Certifying the spin gap of a 12-site piece of the square lattice in the Hubbard model

The sites, with one orbital each, lie on a square grid:

 1   2
 3   4   5   6
 7   8   9  10
        11  12

The 16 nearest-neighbour bonds are 1–2, 3–4–5–6, 7–8–9–10, 11–12, 1–3, 2–4, 3–7, 4–8, 5–9, 6–10, 9–11 and 10–12. The Hamiltonian is H = −Σ tᵢⱼhᵢⱼ + U Σ nᵢ↑nᵢ↓, where hᵢⱼ = Σσ (c†ᵢσ cⱼσ + h.c.) hops along a bond. The hopping tᵢⱼ is 0.5 on 4–5 and 8–9, and 1 on the other bonds, with U = 8.

For 12 electrons in this finite lattice model, E(S) is the lowest energy with total spin S. Which spin lies lowest, and by how much?

Bounds are rounded outwards (lower ones down, upper ones up). Gaps and ratios come from the rounded numbers.

The one-electron levels are ±2.623, ±2.267, ±1.031, ±1.030, ±0.555 and ±0.214, so 12 free electrons close a shell below a gap of 0.428. Site by site, the frontier orbitals are (0.31, −0.25, 0.32, −0.37, 0.29, −0.12, 0.12, −0.29, 0.37, −0.32, 0.25, −0.31) at −0.214 and (0.31, 0.25, −0.32, −0.37, −0.29, −0.12, 0.12, 0.29, 0.37, 0.32, −0.25, −0.31) at 0.214. Sites 1, 4, 6, 7, 9 and 12 form one sublattice, against six in the other, so Lieb's theorem gives S = 0, but not the size of the gap. The table has the first four of the seven possible spins.

S | multiplets | free electrons | E(S) ≤ (Lanczos vector)
0 | 226,512 | −15.44 | −4.422
1 | 382,239 | −15.01 | −4.159
2 | 196,625 | −13.90 | −3.832
3 | 44,044 | −11.84 | −3.215

The trial states suggest Δ = E(1) − E(0) ≈ 0.263, but a positive lower bound on Δ needs a lower bound on E(1) above −4.422. We minimize ⟨H⟩ over moments for which ⟨A†B⟩ is a positive semidefinite matrix, and verify the dual solution in interval arithmetic. The sector enters as ⟨A†Z⟩ = 0 for Z = Σnᵢ − 12 and the total Sᶻ − S and S⁺, which annihilate a multiplet's top state. Moments are averaged over particle–hole conjugation and the symmetry (1↔12, 2↔11, 3↔10, 4↔9, 5↔8, 6↔7). Rung 0 draws A and B from 1, cᵢσ, nᵢ, nᵢ↑nᵢ↓, cᵢ↑cᵢ↓ and the spins Sᵢ, and each later rung adds a family, all together with adjoints, spin-rotated images and i ↔ j.

rung | added | moments | seconds | E(0) ≥ | E(1) ≥ | Δ ≥ | Δ ≤
0 | – | 168 and 294 | 0.1 | −15.442 | −15.014 | −10.592 | 11.283
1 | nᵢ↓cᵢ↑ on the 12 sites | 216 and 396 | 0.1 | −5.818 | −5.478 | −1.056 | 1.659
2 | Sᶻᵢcⱼ↑ + S⁻ᵢcⱼ↓ on the 16 bonds | 481 and 979 | 1.1 | −4.947 | −4.763 | −0.341 | 0.788
3 | Sᶻᵢcₖ↑ + S⁻ᵢcₖ↓ on the 20 pairs i, k two bonds apart | 1113 and 2318 | 7.9 | −4.617 | −4.473 | −0.051 | 0.458
4 | nᵢcⱼ↑ on the 16 bonds | 1766 and 3708 | 23 | −4.611 | −4.467 | −0.045 | 0.452
5 | c†ᵢσ cⱼσ′ and cᵢσ cⱼσ′ on the 16 bonds | 2107 and 4380 | 39 | −4.611 | −4.463 | −0.041 | 0.452

No rung proves Δ > 0: the last leaves 0.304 between the bounds on E(1), which is 1.2 times the expected gap. The differences of each rung's two lower bounds, 0.340, 0.184, 0.144, 0.144 and 0.148 from rung 1 on, are only estimates. At rung 2, a rotation-invariant mixture with only ⟨S²⟩ ≥ 2 has 481 moments and gives E(1) ≥ −4.995, a loss of 0.232. Keeping Sᶻ = 1 but dropping the condition on S⁺ gives −4.797, a loss of 0.034.

Some uncertified moments at rung 5, beside the symmetry-averaged trial states', are:

moment | S = 0, optimum | S = 0, trial | S = 1, optimum | S = 1, trial
⟨Sᶻ₁⟩ | 0.000 | 0.000 | 0.086 | 0.086
⟨Sᶻ₂⟩ | 0.000 | 0.000 | 0.081 | 0.084
⟨Sᶻ₃⟩ | 0.000 | 0.000 | 0.086 | 0.074
⟨Sᶻ₄⟩ | 0.000 | 0.000 | 0.088 | 0.075
⟨Sᶻ₅⟩ | 0.000 | 0.000 | 0.075 | 0.091
⟨Sᶻ₆⟩ | 0.000 | 0.000 | 0.083 | 0.089
⟨h₁₂⟩ | 0.647 | 0.644 | 0.643 | 0.598
⟨h₁₃⟩ | 0.608 | 0.560 | 0.574 | 0.531
⟨h₂₄⟩ | 0.608 | 0.560 | 0.574 | 0.532
⟨h₃₄⟩ | 0.399 | 0.435 | 0.420 | 0.435
⟨h₃₇⟩ | 0.612 | 0.559 | 0.580 | 0.543
⟨h₄₅⟩ | 0.220 | 0.148 | 0.234 | 0.205
⟨h₄₈⟩ | 0.590 | 0.548 | 0.558 | 0.511
⟨h₅₆⟩ | 0.652 | 0.647 | 0.646 | 0.586
electrons per orbital at −0.555 | 1.277 | 1.188 | 1.241 | 1.182
electrons per orbital at −0.214 | 1.145 | 1.120 | 1.107 | 1.085
electrons per orbital at 0.214 | 0.855 | 0.880 | 0.893 | 0.915
electrons per orbital at 0.555 | 0.723 | 0.812 | 0.759 | 0.818

For other values of U the first rungs give these lower bounds on Δ.

U | E(0) ≤ | E(1) ≤ | difference | rung 1 | rung 2 | rung 3
−8 | −52.422 | −47.205 | 5.217 | 2.612 | 2.920 | 3.204
−2 | −22.444 | −21.552 | 0.892 | 0.053 | 0.133 | 0.319
1 | −12.691 | −12.321 | 0.370 | 0.077 | 0.196 | 0.263
2 | −10.444 | −10.086 | 0.358 | −0.402 | −0.047 | 0.081
4 | −7.348 | −7.020 | 0.328 | −0.992 | −0.321 | −0.095
16 | −2.392 | −2.222 | 0.170 | −0.674 | −0.216 | 0.012